The anatomy of a DQG certificate for singlet BeB⁺, (4e, 8o)

The bond length is set to 2.21 Å. H is the Coulomb Hamiltonian of 4 electrons in the 8 natural orbitals of a ¹A₁ CASSCF/cc-pVDZ solution, with 2 inner orbitals (2 a₁) kept full. This finite model is defined by its integrals in double precision, and its lower bounds say nothing about the continuum.

Orbitals (C2v labels; main atomic weights):
1 (a₁): σ; B 2s 64%, Be 2s 23%
2 (a₁): mixed σ; Be 2s 39%, B 2s 33%
3 (a₁): σ*; B 2p 50%, Be 2s 33%
4 (b₁), 5 (b₂): B 2pπ
6 (b₁), 7 (b₂): Be 2pπ
8 (a₁): σ*; Be 2p 60%, B 2p 12%, non-valence 24%

The determinant Φ with occupations |22000000⟩ lies at −38.8499 hartree. E is H's lowest singlet eigenvalue, in millihartree (mEh) from there, and −E will be called the correlation energy. Which spin and symmetry blocks of the D, Q and G conditions carry the lower bound, and which squares hold its slack?

Energy bounds are rounded outwards (lower ones down, upper ones up). The gaps and percentages that follow come from the printed numbers, except the channels' shares in Φ and Ψ, which are rounded to add up to 100%.

⟨H⟩ is linear in the one- and two-electron density matrices (the moments), so its minimum under conditions that every state obeys is a lower bound, here certified in interval arithmetic. The minimizing moments are called the optimum. With annihilators a, occupations n = a†a and their total N, ⟨B†B⟩ ≥ 0 for any linear combination B of monomials aa (D), a†a† (Q) or a†a (G). For aaa (T1) or a†aa (T2), the three-electron terms cancel in ⟨B†B + BB†⟩ ≥ 0. T2′ is ⟨B†B + CC†⟩ ≥ 0, where C is of type a†aa and B adds single annihilators to it. The moments are spin-invariant, and obey the sum rules ⟨X(N − 4)⟩ = ⟨XS_z⟩ = 0 for X = 1 or a†a. So the 4 electrons form 3 singlet and 3 triplet pairs, and the 12 holes 21 and 45. The singlet operators are P(p,q) = (a_p↑a_q↓ + a_q↑a_p↓)/√2, P(p,p) = a_p↑a_p↓ and C(p,q) = (a†_p↑a_q↑ + a†_p↓a_q↓)/√2, and the triplets are represented by R(p,q) = a_p↑a_q↑ and M(p,q) = a†_p↑a_q↓. Each condition thus splits into a singlet and a triplet channel, which are matrices with a row for each operator.

Full CI (104 ¹A₁ functions) gives a state Ψ with the leading weights |22000000⟩ 0.827, |20200000⟩ 0.076, |20020000⟩ 0.0086, |20002000⟩ 0.0086, |11020000⟩ 0.0083, |11002000⟩ 0.0083 and occupations 1.901, 1.741, 0.180, 0.061, 0.061, 0.022, 0.022, 0.012. Ψ proves E ≤ −99.740 and is numerically exact, so a lower bound's gap to that is its own slack. DQG gives E ≥ −109.20 in 0.3 s, a gap of 9.46 mEh, or 9.5% of the correlation energy.

The multipliers found write H − L = Σ w B†B, with L the bound and w ≥ 0 in mEh, up to the sum rules and the spin average. So in Φ the squares add up to −L = 109.2 mEh. These are the largest, with the leading terms of each normalized B (all such details are uncertified).
block | terms of B that annihilate Φ | its other terms | w | ⟨B†B⟩ in Φ | product
G singlet A₁ | 0.45 C(2,3) − 0.40 C(3,8) − 0.37 C(1,2) + … | 0.16 C(3,2) − 0.04 C(8,1) + 0.03 C(8,2) | 805 | 0.026 | 20.9
D singlet A₁ | 0.80 P(8,8) + 0.29 P(6,6) + 0.29 P(7,7) + … | 0.15 P(2,2) + 0.13 P(1,1) − 0.05 P(1,2) | 362 | 0.041 | 14.8
G singlet B₁ | 0.74 C(1,4) − 0.47 C(2,6) + 0.37 C(2,4) + … | 0.15 C(4,1) + 0.09 C(4,2) − 0.09 C(6,2) + 0.04 C(6,1) | 340 | 0.039 | 13.3
G singlet B₂ | 0.74 C(1,5) − 0.47 C(2,7) + 0.37 C(2,5) + … | 0.15 C(5,1) + 0.09 C(5,2) − 0.09 C(7,2) + 0.04 C(7,1) | 340 | 0.039 | 13.3
That is 57% of the sum.

In Ψ they add up to the gap, and the bound would be exact if every B annihilated Ψ. These are the largest there.
block | terms of B that annihilate Φ | its other terms | w | ⟨B†B⟩ in Ψ | product
G singlet A₁ | 0.45 C(2,3) − 0.40 C(3,8) − 0.37 C(1,2) + … | 0.16 C(3,2) − 0.04 C(8,1) + 0.03 C(8,2) | 805 | 0.0019 | 1.53
G singlet A₁ | 0.67 C(1,3) + 0.57 C(2,8) − 0.18 C(3,3) + … | −0.20 C(2,2) + 0.20 C(1,1) + 0.11 C(3,1) + 0.07 C(8,2) − 0.06 C(3,2) + … | 241 | 0.0039 | 0.940
Q singlet A₁ | 0.83 P†(1,1) + 0.38 P†(2,2) + 0.22 P†(1,2) + … | 0.14 P†(3,3) + 0.14 P†(4,4) + 0.14 P†(5,5) + 0.05 P†(8,8) + 0.04 P†(3,8) + … | 125 | 0.0075 | 0.938
G triplet A₁ | 0.51 M(1,8) + 0.47 M(3,8) − 0.42 M(1,2) + … | −0.04 M(8,1) − 0.04 M(3,2) − 0.01 M(3,1) + 0.01 M(8,2) | 273 | 0.0025 | 0.683
That is 43% of the sum.

Each channel's share of those two sums, over all its squares before rounding, and the bound without it:
channel | rows | in Φ | in Ψ | E ≥ without it | factor on the gap
D singlet | 36 | 33% | 18% | −145.2 | ×4.81
D triplet | 28 | 1% | 13% | −112.72 | ×1.37
Q singlet | 36 | 8% | 14% | −110.94 | ×1.18
Q triplet | 28 | < 1% | < 1% | −109.21 | ×1.00
G singlet | 64 | 51% | 42% | −183.4 | ×8.84
G triplet | 64 | 7% | 13% | −111.53 | ×1.25

Without the G singlet, the optimum violates G, for example on orbitals 1 [σ], 2 [mixed σ] and 3, 8 [σ*]. Take B₁ = a†₃↑a₂↑, B₂ = a†₂↓a₃↓ and B₃ = a†₁↑a₈↑.
rounded mean of | Ψ | optimum
B₁†B₁ = n₂↑(1−n₃↑) = n₂↑ − n₂↑n₃↑ | 0.865 | 0.742
B₂†B₂ = (1−n₂↓)n₃↓ = n₃↓ − n₂↓n₃↓ | 0.084 | 0.127
B₃†B₃ = (1−n₁↑)n₈↑ = n₈↑ − n₁↑n₈↑ | 0.003 | 0.033
B₁†B₂ = a†₂↑a₃↑a†₂↓a₃↓ = a†₂↑a†₂↓a₃↓a₃↑ | −0.259 | −0.248
B₁†B₃ = a†₂↑a₃↑a†₁↑a₈↑ = −a†₁↑a†₂↑a₈↑a₃↑ | 0.035 | 0.140
B₂†B₃ = a†₃↓a₂↓a†₁↑a₈↑ = −a†₁↑a†₃↓a₈↑a₂↓ | −0.012 | 0.000
For B = B₁ + 2B₂ − 3B₃, the last column gives ⟨B†B⟩ = 0.742 + 4×0.127 + 9×0.033 − 4×0.248 − 6×0.140 − 12×0.000 = −0.285, against 0.126 in Ψ.

Without the D singlet, the optimum violates D, for example on orbitals 4, 5 [B 2pπ]. Take B₁ = a₄↓a₄↑ and B₂ = a₅↓a₅↑.
rounded mean of | Ψ | optimum
B₁†B₁ = n₄↑n₄↓ | 0.027 | −0.008
B₂†B₂ = n₅↑n₅↓ | 0.027 | −0.008
B₁†B₂ = a†₄↑a†₄↓a₅↓a₅↑ | 0.027 | −0.039
The last column's −0.008 for B₁ is already impossible, and the cross term makes it worse. For B = B₁ + B₂, ⟨B†B⟩ = −0.008 − 0.008 − 2×0.039 = −0.094, against 0.108 in Ψ.

Without the D triplet, the optimum violates D, for example on orbitals 2 [mixed σ], 4 [B 2pπ] and 6 [Be 2pπ]. Take B₁ = a₄↑a₂↑ and B₂ = a₆↑a₂↑.
rounded mean of | Ψ | optimum
B₁†B₁ = n₂↑n₄↑ | 0.014 | 0.017
B₂†B₂ = n₂↑n₆↑ | 0.003 | 0.000
B₁†B₂ = n₂↑a†₄↑a₆↑ | 0.002 | 0.009
In the last column B₂ has a mean square of about zero, which by Cauchy–Schwarz leaves no room for such a cross term. For B = B₁ − 2B₂, ⟨B†B⟩ = 0.017 + 4×0.000 − 4×0.009 = −0.019, against 0.018 in Ψ.

Without the G triplet, the optimum violates G, for example on orbitals 1 [σ] and 2 [mixed σ]. Take B₁ = a†₂↑a₁↓, B₂ = a†₁↑a₂↓ and B₃ = a†₁↑a₁↓.
rounded mean of | Ψ | optimum
B₁†B₁ = n₁↓(1−n₂↑) = n₁↓ − n₁↓n₂↑ | 0.103 | 0.089
B₂†B₂ = (1−n₁↑)n₂↓ = n₂↓ − n₁↑n₂↓ | 0.023 | 0.015
B₃†B₃ = (1−n₁↑)n₁↓ = n₁↓ − n₁↑n₁↓ | 0.024 | 0.008
B₁†B₂ = a†₁↓a₂↑a†₁↑a₂↓ = −a†₁↑a†₁↓a₂↓a₂↑ | −0.030 | −0.029
B₁†B₃ = −n₁↓a†₁↑a₂↑ | −0.004 | −0.016
B₂†B₃ = (1 − n₁↑)a†₂↓a₁↓ | −0.004 | −0.011
For B = B₁ + 2B₂ + 2B₃, the last column gives ⟨B†B⟩ = 0.089 + 4×0.015 + 4×0.008 − 4×0.029 − 4×0.016 − 8×0.011 = −0.087, against 0.123 in Ψ.

Dropping a single symmetry block of G gives these lower bounds, and factors on the gap.
symmetry | rows | singlet | triplet
A₁ | 24 | −159.8 (×6.35) | −110.87 (×1.18)
A₂ | 8 | −109.33 (×1.01) | −109.21 (×1.00)
B₁ | 16 | −128.8 (×3.07) | −109.40 (×1.02)
B₂ | 16 | −128.8 (×3.07) | −109.40 (×1.02)

Adding three-index channels to DQG, one at a time:
added | rows | E ≥ | gap closed | seconds
T1 doublet | 168 | −108.09 | 12% | 0.3
T1 quartet | 56 | −109.20 | 0% | 0.2
T2′ doublet | 520 | −100.086 | 96% | 1.6
T2′ quartet | 224 | −104.93 | 45% | 0.4
all four | 968 | −100.074 | 96% | 3.1